Lower bounds from spin-reflection positivity for a 14-site piece of the square lattice in the attractive Hubbard model

The sites, with one orbital each, lie on a square grid:

 1   2   3   4
 5       6   7
 8   9  10  11
12  13
    14

The 17 nearest-neighbour bonds are 1–2–3–4, 6–7, 8–9–10–11, 12–13–14, 1–5, 3–6, 4–7, 5–8, 6–10, 7–11, 8–12 and 9–13. The Hamiltonian is H = −t Σ hᵢⱼ + U Σ nᵢ↑nᵢ↓, where hᵢⱼ = Σσ (c†ᵢσ cⱼσ + h.c.) hops along a bond. Here t = 1 and U = −3, so energies are in units of t.

E(N) is the lowest energy of this finite lattice model with N electrons. We certify E(4) and its even neighbours.

Bounds are rounded outwards (lower ones down, upper ones up), unless marked ≈. Differences and percentages come from the printed numbers, and errors marked < are rounded up.

Every multiplet of 4 electrons has a state with two of each spin. Its amplitudes form a 91×91 matrix W, indexed by the up and down occupations a and b. H acts as L(W) = TW + WT + D∘W, where T is the one-body operator for two spinless fermions, ∘ multiplies entries and D(a, b) = −3a·b. So D is minus a Gram matrix.

Replacing a Hermitian W by |W| can't raise that term and changes no other, so some lowest state has W₀ ⪰ 0 (Lieb). If W ≻ 0 and L(W) ⪰ eW, then E(4) tr(W₀W) = tr(W₀L(W)) ≥ e tr(W₀W). This matrix form of Barta's bound needs only 91×91 factorizations for 8,281 amplitudes. The one-electron levels are ±2.625, ±2.239, ±1.691, ±1.154, ±0.779, ±0.549 and 0 (twice). W = 1 has L(W) = 2T − 6, so the lowest two give e ≈ 2×(−4.864) − 6 = −15.728. The best determinant found gives −10.89927 and a converged Lanczos vector −11.59034. Errors below are measured from the latter, as shares of the correlation energy between the two, 0.69107.

The matrix exp(−βT) is a number-projected BCS state, and multiplying its entries by exp(−gD), a Gutzwiller factor, keeps it positive. With tr W² = 1 and δ = 10⁻⁷ added to the diagonal, the largest e and the Rayleigh quotient bracket E(4) (a dash is below −100):

β | g = 0 | g = 0.05 | g = 0.1 | g = 0.2 | g = 0.3
0.3 | [−13.0, −9.7] | [−13.3, −9.4] | [−13.5, −9.1] | [−13.9, −8.5] | [−14.2, −7.9]
0.5 | [−18.4, −10.62] | [−12.41, −10.4] | [−12.7, −10.2] | [−13.1, −9.6] | [−13.5, −8.9]
0.7 | [−51, −10.91] | [−16.8, −10.93] | [−12.15, −10.83] | [−12.58, −10.3] | [−13.1, −9.6]
1.5 | [–, −10.96] | [−33, −11.20] | [−17.6, −11.34] | [−12.10, −11.32] | [−12.24, −10.87]
3 | [–, −10.87] | [−42, −11.12] | [−25, −11.32] | [−16.8, −11.45] | [−14.7, −11.18]
10 | [–, −10.83] | [−59, −11.08] | [−38, −11.27] | [−27, −11.42] | [−24, −11.19]

The best lower bound here, at β = 1.5 and g = 0.2, errs by 74%, and the best upper bound, at β = 3 and g = 0.2, by 20%. The latter state's own lower bound is worse than that of W = 1. Lanczos vectors grown from W = 1 needn't be positive, so δ is tuned for their lower bounds.

steps | least eigenvalue of W | δ | E(4) ≥ | error | E(4) ≤ | error
4 | −0.03 | 0.1 | −12.64 | 152% | −10.778 | 118%
8 | −0.01 | 0.1 | −12.78 | 172% | −11.499 | 13%
12 | −0.008 | 0.1 | −13.55 | 284% | −11.5856 | 0.69%
16 | −2×10⁻⁵ | 0.003 | −12.30 | 103% | −11.59014 | 0.029%
24 | 5×10⁻⁵ | 10⁻⁴ | −11.624 | 4.9% | −11.59034 | <0.002%

After 71 Lanczos steps, W's eigenvalues begin 0.899, 0.213, 0.188, 0.172 and 0.159. With δ = 10⁻⁹ it proves −11.59035 ≤ E(4) ≤ −11.59034, in 0.06 s. Other sectors go the same way.

N | size of W | free electrons | E(N) ≥ | E(N) ≤ | E(N) − E(N − 2)
2 | 14 | −5.250 | −5.9715 | −5.9714 | –
4 | 91 | −9.728 | −11.5904 | −11.5903 | [−5.6190, −5.6188]
6 | 364 | −13.110 | −16.4004 | −16.4003 | [−4.8101, −4.8099]
8 | 1001 | −15.418 | −20.7141 | −20.7140 | [−4.3138, −4.3136]

So at N = 4 the next pair costs 0.8087 to 0.8091 more than the last, against 1.096 for free electrons.